16 bosons with linear attraction and Coulomb repulsion in 3D

In the 3D continuum (ħ = 1), 16 bosons have H = Σ pᵢ²/2 + Σ (1/(4rᵢⱼ) + rᵢⱼ), with 120 pairs. Bound the lowest energy E at zero total momentum.

Final and intermediate bounds are rounded outwards (lower ones down, upper ones up), with their coefficients rounded in the safe direction. Gaps come from the printed numbers.

1. Hall and Post's identity. At zero total momentum Σ pᵢ² = Σ (pᵢ − pⱼ)²/16, so H is 1/8 of a sum over pairs of h = −∇² + 2/r + 8r.

2. A Coulomb envelope. Positive powers of r are convex in 1/r, so they lie above their tangents, and −∇² − g/r ≥ −g²/(2ℓ + 2)² at angular momentum ℓ.
Touching at r = 0.76, h ≥ −∇² + 12.16 − 2.6208/r ≥ 12.16 − 2.6208²/4 ≥ 10.442.
So E ≥ 15·10.442 = 156.63.

3. Local energies. If φu > 0 and Q = r(h − ε)(φu)/φ ≥ 0, then h ≥ ε at that angular momentum, by Barta's inequality. The polynomial u is the series solution of Q = 0, cut off and rounded down.
ε = 11.2, φ = exp(−2r): Q = −ru″ − (2 − 4r)u′ + (6 − 15.2r + 8r²)u.
Then u = 1 + 3r gives Q ≥ 14.8r − 37.6r² + 24r³ ≥ 0, as 37.6² ≤ 4·14.8·24.
ε = 11.7, φ = exp(−2.8r): Q = −ru″ − (2 − 5.6r)u′ + (7.6 − 19.54r + 8r²)u.
Then u = 1 + 3.8r + 5.1r² gives Q ≥ 0.02r + 29.6r² − 69.3r³ + 40.8r⁴ ≥ 0, as 69.3² ≤ 4·29.6·40.8.
ε = 12.0, φ = exp(−3.5r): Q = −ru″ − (2 − 7r)u′ + (9 − 24.25r + 8r²)u.
Then u = 1 + 4.5r + 7.95r² + 6.81r³ gives Q ≥ 0.05r + 0.005r² + 47.51r³ − 101.6r⁴ + 54.48r⁵ ≥ 0, as 101.6² ≤ 4·47.51·54.48.
ε = 12.28, φ = exp(−5r): Q = −ru″ − (2 − 10r)u′ + (12 − 37.28r + 8r²)u.
Then u = 1 + 6r + 15.78r² + 24.10r³ + 23.59r⁴ + 15.14r⁵ + 6.001r⁶ gives Q ≥ 0.04r + 0.08r² + 0.1216r³ + 0.272r⁴ + 0.0028r⁵ + 56.372r⁶ − 102.60r⁷ + 48.008r⁸ ≥ 0, as 102.60² ≤ 4·56.372·48.008.
The first polynomial gives E ≥ 15·11.2 = 168, and the last E ≥ 15·12.28 = 184.2.

4. A trial state. With all 16 in exp(−r²/2), the relative motion has the oscillator energy 45/2, half of it kinetic, and Σ⟨1/rᵢⱼ⟩ = 120·√(2/π) ≤ 95.747 and Σ⟨rᵢⱼ⟩ = 120·2√(2/π) ≤ 191.50.

5. The upper bound. Stretching that state by t gives ⟨H⟩ ≤ 45/(4t²) + 23.937/t + 191.5t. At t = 0.57, E ≤ 185.78.

Result: 184.2 ≤ E ≤ 185.78. Relative to the trial state's kinetic energy, (45/4)/0.57² ≈ 34.6, the gaps are 84.2% (Coulomb envelope), 51.4% (first polynomial) and 4.6% (last polynomial). The pair's numerical solution, which guided each ε, would give 185.44 (uncertified).

Second case. 16 bosons have H = Σ pᵢ²/2 + Σ (1/(2rᵢⱼ) + rᵢⱼ), with 120 pairs.

1. Hall and Post's identity. At zero total momentum Σ pᵢ² = Σ (pᵢ − pⱼ)²/16, so H is 1/8 of a sum over pairs of h = −∇² + 4/r + 8r.

2. A Coulomb envelope.
Touching at r = 0.88, h ≥ −∇² + 14.08 − 2.1952/r ≥ 14.08 − 2.1952²/4 ≥ 12.875.
So E ≥ 15·12.875 = 1545/8 ≥ 193.12.

3. Local energies.
ε = 13.3, φ = exp(−2r): Q = −ru″ − (2 − 4r)u′ + (8 − 17.3r + 8r²)u.
Then u = 1 + 4r gives Q ≥ 30.7r − 61.2r² + 32r³ ≥ 0, as 61.2² ≤ 4·30.7·32.
ε = 14.0, φ = exp(−2.5r): Q = −ru″ − (2 − 5r)u′ + (9 − 20.25r + 8r²)u.
Then u = 1 + 4.5r + 7.1r² gives Q ≥ 0.15r + 51.7r² − 108r³ + 56.8r⁴ ≥ 0, as 108² ≤ 4·51.7·56.8.
ε = 14.3, φ = exp(−3.1r): Q = −ru″ − (2 − 6.2r)u′ + (10.2 − 23.91r + 8r²)u.
Then u = 1 + 5.1r + 9.95r² + 9.24r³ gives Q ≥ 0.03r + 0.049r² + 69.00r³ − 141.4r⁴ + 73.92r⁵ ≥ 0, as 141.4² ≤ 4·69.00·73.92.
ε = 14.5, φ = exp(−3.7r): Q = −ru″ − (2 − 7.4r)u′ + (11.4 − 28.19r + 8r²)u.
Then u = 1 + 5.7r + 13.1r² + 15.8r³ + 10.3r⁴ gives Q ≥ 0.37r + 0.937r² + 1.191r³ + 81.69r⁴ − 164.0r⁵ + 82.4r⁶ ≥ 0, as 164.0² ≤ 4·81.69·82.4.
The first polynomial gives E ≥ 15·13.3 = 199.5, and the last E ≥ 15·14.5 = 217.5.

4. A trial state. As in the last case.

5. The upper bound. Stretching that state by t gives ⟨H⟩ ≤ 45/(4t²) + 47.874/t + 191.5t. At t = 0.66, E ≤ 224.76.

Result: 217.5 ≤ E ≤ 224.76. Relative to the trial state's kinetic energy, (45/4)/0.66² ≈ 25.8, the gaps are 123% (Coulomb envelope), 97.9% (first polynomial) and 28.1% (last polynomial). The pair's numerical solution would give 222.91 (uncertified).

Third case. 16 bosons have H = Σ pᵢ²/2 + Σ (1/rᵢⱼ + rᵢⱼ), with 120 pairs.

1. Hall and Post's identity. At zero total momentum Σ pᵢ² = Σ (pᵢ − pⱼ)²/16, so H is 1/8 of a sum over pairs of h = −∇² + 8/r + 8r.

2. A Coulomb envelope.
Touching at r = 1.1, h ≥ −∇² + 17.6 − 1.68/r ≥ 17.6 − 1.68²/4 ≥ 16.894.
So E ≥ 15·16.894 = 253.41.

3. Local energies.
ε = 17.1, φ = exp(−2r): Q = −ru″ − (2 − 4r)u′ + (12 − 21.1r + 8r²)u.
Then u = 1 + 6r gives Q ≥ 74.9r − 119r² + 48r³ ≥ 0, as 119² ≤ 4·74.9·48.
ε = 17.9, φ = exp(−2.2r): Q = −ru″ − (2 − 4.4r)u′ + (12.4 − 22.74r + 8r²)u.
Then u = 1 + 6.2r + 13.57r² gives Q ≥ 154.69r² − 258.99r³ + 108.56r⁴ ≥ 0, as 258.99² ≤ 4·154.69·108.56.
ε = 18.4, φ = exp(−3.3r): Q = −ru″ − (2 − 6.6r)u′ + (14.6 − 29.29r + 8r²)u.
Then u = 1 + 7.3r + 20.9r² + 31.2r³ + 25.9r⁴ gives Q ≥ 0.07r + 0.803r² + 1.519r³ + 315.2r⁴ − 509.1r⁵ + 207.2r⁶ ≥ 0, as 509.1² ≤ 4·315.2·207.2.
ε = 18.67, φ = exp(−4.3r): Q = −ru″ − (2 − 8.6r)u′ + (16.6 − 37.16r + 8r²)u.
Then u = 1 + 8.3r + 28.6r² + 55.5r³ + 67.8r⁴ + 54.1r⁵ + 27.3r⁶ gives Q ≥ 0.4r + 0.252r² + 0.824r³ + 1.22r⁴ + 2.312r⁵ + 393.9r⁶ − 581.7r⁷ + 218.4r⁸ ≥ 0, as 581.7² ≤ 4·393.9·218.4.
The first polynomial gives E ≥ 15·17.1 = 256.5, and the last E ≥ 15·18.67 = 280.05.

4. A trial state. As in the last case.

5. The upper bound. Stretching that state by t gives ⟨H⟩ ≤ 45/(4t²) + 95.747/t + 191.5t. At t = 0.8, E ≤ 290.47.

Result: 280.05 ≤ E ≤ 290.47. Relative to the trial state's kinetic energy, (45/4)/0.8² ≈ 17.6, the gaps are 211% (Coulomb envelope), 193% (first polynomial) and 59.2% (last polynomial). The pair's numerical solution would give 283.60 (uncertified).